The saturation field of the spin-(3/2, 1) Heisenberg chain with biquadratic exchange

Each cell n ∈ ℤ has spins aₙ and bₙ of lengths 3/2 and 1 (ħ = 1), and

H = H₀ − h Sᶻ_total, with H₀ = Σₙ [aₙ·bₙ + bₙ·aₙ₊₁ − 0.2 [(aₙ·bₙ)² + (bₙ·aₙ₊₁)²]].

Bracket h_sat, the least h at which the polarized state is a ground state.

Bounds and percentage ranges are rounded outwards (lower ends down, upper ends up). Excesses come from the printed numbers.

The polarized state has ⟨H₀⟩ = 2 × 3/2 − 2 × 0.2 × 9/4 = 2.1 per cell. A magnon (one spin lowered by a step) of momentum k costs an eigenvalue of h + T, where the Hermitian matrix T has

T_aa = −1.8, T_bb = −2.7, T_ab = 0.45√6 (1 + e^(−ik)).

With u = cos k, det(h + T) = h² − 4.5h − 2.43u + 2.43. This is h(h − 4.5) at k = 0 and (h − 2.7)(h − 1.8) at k = π. Over all k, the largest root in h occurs at k = 0. Below it a magnon lowers the energy, so h_sat ≥ h₁ = 4.5, where det(h + T) = −2.43(u − 1).

N magnons that change H₀ by E prove h_sat ≥ −E/N. A site named twice is lowered twice. On Bloch sums of the magnon pairs a₁b₁, b₁b₁, b₁a₂ and b₁b₂ with momentum 0, H₀ changes by [[−4, 0.65√6, 0, 0.45√6], [0.65√6, −6.6, 0.65√6, 0], [0, 0.65√6, −4, 0.45√6], [0.45√6, 0, 0.45√6, −5.4]], with lowest level at most −8.1513, so h_sat ≥ 4.0756, not yet above h₁. Each row below limits the span from the first magnon to the last, in sites ordered a₁, b₁, a₂, …, which cramps the larger N.

N | greatest span | states | momentum | mean span | h_sat ≥ | above h₁?
2 | 48 | 98 | 0 | 1.4 | 4.5961 | yes
3 | 24 | 649 | 0 | 8.0 | 4.5700 | yes
4 | 12 | 884 | 0 | 7.3 | 4.5683 | yes
5 | 8 | 856 | 0 | 6.2 | 4.4304 | no
6 | 6 | 605 | 0 | 5.2 | 4.1201 | no

The two magnons favour b₁b₁ (28%), a₁b₁ (14%) and b₁a₂ (14%), with the rest spread over other configurations.

From above, H is the sum of the translates of

K = a₂·b₂ + b₁·a₂ − (1/5) [(a₂·b₂)² + (b₁·a₂)²] − h[aᶻ₂ + (1/2) (bᶻ₁ + bᶻ₂)],

whose polarized state lies below all its states with 1, 2, 3 and 4 magnons beyond h ≈ 4.500, 4.7182, 4.296 and 3.876 respectively (no larger number needs more than the highest of these), so h_sat ≤ 4.719. Longer runs of sites, and added terms that cancel between translates, give these upper bounds:

best cluster tried of each length | equal shares | best terms added | excess over 4.5961 | time
b₁a₂b₂ | 4.719 | 4.719 | 2.7% | 0.04 s
a₁…b₂ | 6.408 | 4.685 | 1.9% | 0.1 s
b₁…b₃ | 5.868 | 4.656 | 1.3% | 0.3 s
a₁…b₃ | 5.542 | 4.643 | 1.0% | 5 s

So 4.5961 ≤ h_sat ≤ 4.643, which exceeds h₁ by 2.1 to 3.2%. The lower bound comes from the row with N = 2 and greatest span 48, and the upper from the row a₁…b₃, by separate certificates that are not printed.

With coupling g on (aₙ·bₙ)² + (bₙ·aₙ₊₁)², and 2, 3 and 4 magnons kept within spans of only 32, 16 and 10 sites, which can understate or hide their binding:

g | h₁ | reached at | from 2 to 4 magnons | best upper bound on b₁…b₃
−0.1 | 4.75 | k = 0 | not needed | 4.7501
−0.3 | 4.25 | k = 0 | 4.7709 (N = 2) | 4.8215
−0.4 | 4 | k = 0 | 5.0238 (N = 2) | 5.0547
−0.6 | 3.5 | k = 0 | 5.5971 (N = 2) | 5.6085
−0.8 | 3 | k = 0 | 6.2041 (N = 2) | 6.2086